Is the CCSD density matrix that of any state? HNOH⁻ with N–O at 2.6 Å, (6e, 6o)

The model geometry is C1, with these bond lengths in Å: N–O 1.51; N–H1 1.05; O–H2 0.96. Angles: H1–N–O 99°, H2–O–N 101°. Dihedral: H1–N–O–H2 −101°. From there N–O is set to 2.6 Å, the pieces moving rigidly. H is the Coulomb Hamiltonian of 6 electrons in the 6 natural orbitals of a singlet CASSCF/cc-pVDZ solution, with 6 inner orbitals kept full. This finite model is defined by its integrals in double precision, and its lower bounds say nothing about the continuum.

Orbitals (main atomic weights):
1: σ(O–H2); O 2p 63%, H2 1s 31%
2: σ(N–H1); N 2p 54%, H1 1s 41%
3: σ(N–O); O 2p 68%, N 2p 30%
4: σ*(N–O); N 2p 64%, O 2p 30%
5: σ*(N–H1); H1 1s 52%, N 2p 35%
6: σ*(O–H2); H2 1s 58%, O 2p 25%

The determinant Φ with occupations |222000⟩ lies at −130.1766 hartree. E is H's lowest singlet eigenvalue, in millihartree (mEh) from there, and −E will be called the correlation energy. Which positivity conditions do the CCSD moments break, and does that take the CCSD energy below E?

Energy bounds are rounded outwards (lower ones down, upper ones up), and the Hartree–Fock, MP2, CCSD and CCSD(T) energies towards E. The bounds' gaps, and the percentages that follow, come from the printed numbers.

⟨H⟩ is linear in the one- and two-electron density matrices (the moments), so its minimum under conditions that every state obeys is a lower bound, here certified in interval arithmetic. The minimizing moments are called the optimum. With annihilators a, occupations n = a†a and their total N, ⟨B†B⟩ ≥ 0 for any linear combination B of monomials aa (D), a†a† (Q) or a†a (G). For aaa (T1) or a†aa (T2), the three-electron terms cancel in ⟨B†B + BB†⟩ ≥ 0. The moments are spin-invariant, and obey the sum rules ⟨X(N − 6)⟩ = ⟨XS_z⟩ = 0 for X = 1 or a†a.

Full CI (175 singlet functions) gives a state Ψ with the leading weights |222000⟩ 0.843, |220200⟩ 0.125, |202020⟩ 0.0095, |022002⟩ 0.0081, |121101⟩ 0.0046, |211110⟩ 0.0026. Ψ proves E ≤ −143.000 and is numerically exact, so a lower bound's gap to that is its own slack. MP2, CCSD (iterated from the CISD amplitudes) and CCSD(T) are floating-point values for the same H, on the restricted Hartree–Fock solution that Φ relaxes to. Its HOMO–LUMO gap is 0.41 hartree. In mEh from Φ, it lies at −19.936, MP2 at −101.949, CCSD at −138.791 and CCSD(T) at −144.758.

The CCSD moments are symmetrized matrix elements between its left (Λ) and right states. They obey the sum rules and give its energy, but since the two states differ, squares need not be positive. Like the optima, they are uncertified. In this selection, n with no arrow counts both spins.
rounded mean of | Ψ | CCSD | DQG+T1+T2 | DQG
n₁ | 1.973 | 1.974 | 1.972 | 1.968
n₂ | 1.971 | 1.972 | 1.971 | 1.963
n₃ | 1.733 | 1.751 | 1.733 | 1.738
n₄ | 0.267 | 0.249 | 0.267 | 0.265
n₅ | 0.028 | 0.027 | 0.029 | 0.033
n₆ | 0.027 | 0.026 | 0.028 | 0.034
a†₄↑a†₄↓a₃↓a₃↑ | −0.333 | −0.325 | −0.332 | −0.331
a†₅↑a†₅↓a₂↓a₂↑ | −0.105 | −0.106 | −0.105 | −0.110
a†₆↑a†₆↓a₁↓a₁↑ | −0.098 | −0.098 | −0.099 | −0.106

An eigenvalue is the least value of a condition's mean square over B with coefficients of norm 1. For the CCSD moments:
condition | eigenvalue | its operator B
D | −0.00040 | 0.64 a₅↓a₅↑ − 0.60 a₄↓a₄↑ + 0.27 a₆↓a₆↑ − 0.22 a₃↓a₃↑ + 0.18 a₅↓a₂↑ + …
Q | −0.00033 | 0.66 a†₃↑a†₃↓ − 0.54 a†₁↑a†₁↓ − 0.37 a†₂↑a†₂↓ + 0.24 a†₄↑a†₄↓ + 0.12 a†₃↑a†₄↓ + …
G | −0.0011 | 0.45 a†₁↑a₆↑ + 0.45 a†₁↓a₆↓ + 0.44 a†₂↑a₅↑ + 0.44 a†₂↓a₅↓ − 0.31 a†₃↑a₄↑ + …
T1 | −0.00022 | 0.57 a₅↑a₄↑a₂↓ − 0.47 a₅↓a₄↑a₂↑ + 0.46 a₅↓a₃↑a₂↑ − 0.41 a₅↑a₃↑a₂↓ + 0.10 a₅↑a₄↑a₁↓ + …
T2 | −0.0014 | 0.52 n₄↑a₃↑ + 0.50 n₄↓a₃↑ − 0.44 a†₃↓a₄↓a₄↑ − 0.33 n₃↓a₃↑ + 0.16 a†₃↓a₄↓a₃↑ + …

CCSD violates D, for example on orbitals 2 [σ(N–H1)], 3 [σ(N–O)], 4 [σ*(N–O)] and 5 [σ*(N–H1)]. Take B₁ = a₃↑a₂↑ and B₂ = a₅↑a₄↑.
rounded mean of | Ψ | CCSD
B₁†B₁ = n₂↑n₃↑ | 0.85452 | 0.86178
B₂†B₂ = n₄↑n₅↑ | 0.00228 | 0.00002
B₁†B₂ = a†₂↑a†₃↑a₅↑a₄↑ | 0.01312 | 0.00930
In the last column the cross term's size exceeds the Cauchy–Schwarz limit √(0.86178×0.00002) = 0.00415. For B = B₁ − 59B₂, ⟨B†B⟩ = 0.86178 + 3481×0.00002 − 118×0.00930 = −0.16600, against 7.24304 in Ψ.

CCSD violates Q, for example on orbitals 2 [σ(N–H1)], 3 [σ(N–O)], 4 [σ*(N–O)] and 5 [σ*(N–H1)]. Take B₁ = a†₄↑a†₅↑ and B₂ = a†₂↑a†₃↑.
rounded mean of | Ψ | CCSD
B₁†B₁ = (1−n₄↑)(1−n₅↑) = 1 − n₄↑ − n₅↑ + n₄↑n₅↑ | 0.85455 | 0.86180
B₂†B₂ = (1−n₂↑)(1−n₃↑) = 1 − n₂↑ − n₃↑ + n₂↑n₃↑ | 0.00229 | 0.00002
B₁†B₂ = a₅↑a₄↑a†₂↑a†₃↑ = a†₂↑a†₃↑a₅↑a₄↑ | 0.01312 | 0.00930
In the last column the cross term's size exceeds the Cauchy–Schwarz limit √(0.86180×0.00002) = 0.00415. For B = B₁ − 60B₂, ⟨B†B⟩ = 0.86180 + 3600×0.00002 − 120×0.00930 = −0.18220, against 7.52415 in Ψ.

CCSD violates G, for example on orbitals 2 [σ(N–H1)], 3 [σ(N–O)], 4 [σ*(N–O)] and 5 [σ*(N–H1)]. Take B₁ = a†₄↑a₂↓ and B₂ = a†₃↑a₅↓.
rounded mean of | Ψ | CCSD
B₁†B₁ = n₂↓(1−n₄↑) = n₂↓ − n₂↓n₄↑ | 0.85522 | 0.86240
B₂†B₂ = (1−n₃↑)n₅↓ = n₅↓ − n₃↑n₅↓ | 0.00297 | 0.00063
B₁†B₂ = a†₂↓a₄↑a†₃↑a₅↓ = a†₂↓a†₃↑a₅↓a₄↑ | 0.02820 | 0.02474
In the last column the cross term's size exceeds the Cauchy–Schwarz limit √(0.86240×0.00063) = 0.02331. For B = B₁ − 29B₂, ⟨B†B⟩ = 0.86240 + 841×0.00063 − 58×0.02474 = −0.04269, against 1.71739 in Ψ.

The lower bounds L are:
conditions | L | gap over −E | seconds
DQ | −914.613 | 540% | 0.05
DQG | −151.206 | 5.7% | 0.1
DQG+T1 | −144.609 | 1.1% | 0.2
DQG+T1+T2 | −143.244 | 0.17% | 1.2
Each comes with an identity ⟨H⟩ − L = a sum of squares, which holds for any moments that obey the sum rules. Split by condition, the certificates found give, in mEh:
certificate | moments | D | Q | G | T1 | T2 | rounding | ⟨H⟩ − L
DQ | Ψ | 405.300 | 366.311 | – | – | – | 0.002 | 771.613
DQ | CCSD | 406.277 | 369.545 | – | – | – | 0.000 | 775.822
DQG | Ψ | 0.374 | 0.503 | 7.328 | – | – | 0.001 | 8.206
DQG | CCSD | 0.654 | 1.091 | 10.670 | – | – | 0.000 | 12.415
DQG+T1 | Ψ | 0.050 | 0.154 | 0.873 | 0.531 | – | 0.001 | 1.609
DQG+T1 | CCSD | 0.113 | 0.865 | 4.063 | 0.777 | – | 0.000 | 5.818
DQG+T1+T2 | Ψ | 0.001 | 0.023 | 0.144 | 0.001 | 0.073 | 0.002 | 0.244
DQG+T1+T2 | CCSD | 0.020 | 0.303 | 1.219 | 0.028 | 2.884 | −0.001 | 4.453

CCSD is at least 4.209 mEh above E (about 2.9% of −E), although no state has its moments. DQG+T1 already shows that CCSD(T) is below E, and DQG+T1+T2 puts it at least 1.514 mEh below (about 1.1% of −E). MP2 is at least 41.051 mEh above E (about 29% of −E).